Making a bootstrap see the offset charge of a Cooper-pair box with Josephson energy −cos φ − 3 cos 2φ + cos 3φ

An island has H = 4(n − g)² + V in units of e²/2C, with V = −cos φ − 3 cos 2φ + cos 3φ and offset charge g = 0.5. The phase has period 2π, and n = −i d/dφ counts Cooper pairs, with no cut-off. Bound the ground energy E₀.

Bounds, including those on the charging energy, ε and the shift, are rounded outwards (lower ones down, upper ones up). Gaps and percentages come from the printed numbers.

The charging energy is 4n² − 4n + 1. With u = exp(iφ), n − g has the same commutators as n, so squares alone can't prove more than the ground energy at g = 0. But charges are integers, which makes P = n(n − 1) nonnegative.

Subtracting
  1.2n(n − 1)
leaves the charging energy 2.8n² − 2.8n + 1, which is at least 0.3 for all real n. Its offset can only raise the energy, so E₀ ≥ 0.3 + min ε, where ε is the local energy of any exp F under 2.8n² + V. Take
  F = 0.43 cos φ + 0.21 cos 2φ − 0.05 cos 3φ
  ∂F = −0.43 sin φ − 0.42 sin 2φ + 0.15 sin 3φ
  ε = −0.53732 − 0.12528 cos φ − 0.20854 cos 2φ + 0.24568 cos 3φ + 0.06636 cos 4φ − 0.1764 cos 5φ + 0.0315 cos 6φ
A sum of squares proves ε ≥ −0.84, so E₀ ≥ −0.54. On the charge states −1, 0, 1, 2,
  H = [9, −0.5, −1.5, 0.5; −0.5, 1, −0.5, −1.5; −1.5, −0.5, 1, −0.5; 0.5, −1.5, −0.5, 9],
and the vector (0.21, 1, 1, 0.21) gives E₀ ≤ 0.076.

Level L imposes ⟨O†O⟩ ≥ 0 on products of up to L of V's exponentials, or up to L − 1 and one charge, and ⟨O†PO⟩ ≥ 0 on products of up to L − 1. The duals are checked exactly. The gap is the distance to the best upper bound, relative to the shift E₀(g) − E₀(0) ≈ 0.474.

L | free moments | lower bound without P | with P | gap | seconds
1 | 11 | −0.56 | −0.47 | 1.1 | 0.02
2 | 29 | −0.447 | −0.004 | 0.070 | 0.07
3 | 47 | −0.446 | 0.003 | 0.055 | 0.2
4 | 65 | −0.446 | 0.003 | 0.055 | 0.5
5 | 83 | −0.4458 | 0.003 | 0.055 | 1
6 | 101 | −0.4458 | 0.0037 | 0.053 | 3
7 | 119 | −0.4458 | 0.0037 | 0.053 | 4
8 | 137 | −0.4458 | 0.0037 | 0.053 | 8

A trial state with |n| ≤ 30 gives E₀ ≤ 0.029. At g = 0, the last bound without P and a similar trial state put E₀(0) in [−0.4458, −0.4457], so the shift lies in [0.4494, 0.4748]. At level 2 the heaviest term with P is about 2.5 O†PO, with O ≈ 1 − 0.2u − 0.2u⁻¹, rounded to tenths and without any smaller terms.

kept at level 6 (selected cases) | lower bound | part of the full gain
no P | −0.4458 | 0%
only ⟨P⟩ ≥ 0 | −0.3362 | 24.4%
⟨O†PO⟩ with up to one exponential | −0.0036 | 98.4%
⟨O†PO⟩ with up to two exponentials | 0.0033 | 99.91%
⟨O†PO⟩ with up to three exponentials | 0.0036 | 99.98%
⟨O†PO⟩ with up to four exponentials | 0.0037 | 100%
everything | 0.0037 | 100%

The last optimum without P has ⟨n⟩ = g and ⟨n(n − 1)⟩ = −0.14, which no integer charge allows.

As the offset varies:

g | E₀, from level 6 and a trial state
0.1 | [−0.414842, −0.414841]
0.2 | [−0.325311, −0.325310]
0.3 | [−0.189739, −0.189738]
0.4 | [−0.0505, −0.0438]